Particular solutions in a convex quadrilateral

The vertices are A(0, 0), B(2, 0), C(5, 1) and D(0, 2), anticlockwise. Enclose the lowest eigenvalues of the continuum −∇² with hard walls.

Bounds are rounded outwards (lower ones down, upper ones up), and the relative error ε is rounded up.

In polar coordinates about a corner, with θ = 0 on the next side and continuous across the polygon, write [ν] = J_ν(2.13r) sin νθ. If ν is a multiple of 180°/angle, this vanishes on both adjacent sides. The sum u of the terms below solves −∇²u = 2.13²u exactly, and is fitted to be small on the walls. Every fit starts from an accurate finite-element estimate of the level.

corner | angle | terms | r, θ at (1.4, 0.8) | value there
A | 90° | −0.06[2] − 0.09[4] | 1.612, 29.7° | −0.0394
B | 161.57° | 1.41[1.114] − 0.7[2.228] + 0.55[3.342] + 0.38[4.456] − 0.89[5.571] + 0.61[6.685] − 0.49[7.799] | 1.000, 108.4° | 0.8904
C | 29.74° | 0.04[6.051] | 3.606, 14.5° | 0.0141
D | 78.69° | 0.27[2.287] − 0.23[4.575] + 0.02[6.862] | 1.844, 49.4° | 0.1365

side | u at its midpoint, corner by corner | proved bound on its size along the side
AB | 0.0045 − 0.0013 = 0.0032 | 0.0054
BC | 0.0030 − 0.0077 = −0.0047 | 0.0054
CD | −0.0098 + 0.0069 = −0.0029 | 0.013
DA | 0.0098 − 0.0051 = 0.0047 | 0.013

On the disc of radius 0.8 about (1.4, 0.8), the angular mean of u is 1.0016 J₀(2.13r), whose square integrates to 1.0016²π×0.8²(J₀² + J₁²), with J₀ = 0.3957 and J₁ = 0.5780 at the rim. So ‖u‖ ≥ 0.994. Then ε = (wall maximum)√area/‖u‖ ≤ 0.013√6/0.994 ≤ 0.033, and Moler–Payne puts a level between 2.13²/(1 ± ε), in [4.39, 4.70]. It is λ₁, since finite elements prove λ₂ ≥ 7.68. Longer sums, with the wavenumber refitted, give:

terms | relative error ε | lower | upper | time
16 | 0.014 | 4.48 | 4.62 | 80 ms
24 | 0.00024 | 4.5514 | 4.5537 | 0.1 s
32 | 8.9×10⁻⁶ | 4.552509 | 4.552591 | 0.1 s
40 | 1.2×10⁻⁶ | 4.552544 | 4.552556 | 0.2 s
48 | 1.4×10⁻⁷ | 4.5525490 | 4.5525504 | 0.2 s

With one corner left out and all 32 terms placed at the others, ε is 0.030 without B (ν = 1.114), 0.00038 without A (ν = 2), 0.00038 without D (ν = 2.287) and 6.7×10⁻⁶ without C (ν = 6.051).

Higher levels are enclosed in the same way, and numbered by finite-element bounds on their neighbours.

level | the one before ≤ | the next ≥ | ε, 48 terms | enclosure
2 | 4.56 | 11.7 | 2.3×10⁻⁷ | 7.7441691 to 7.7441727
3 | 7.75 | 14.1 | 6.4×10⁻⁷ | 11.877390 to 11.877406
4 | 11.9 | 16.4 | 1.1×10⁻⁵ | 14.36433 to 14.36466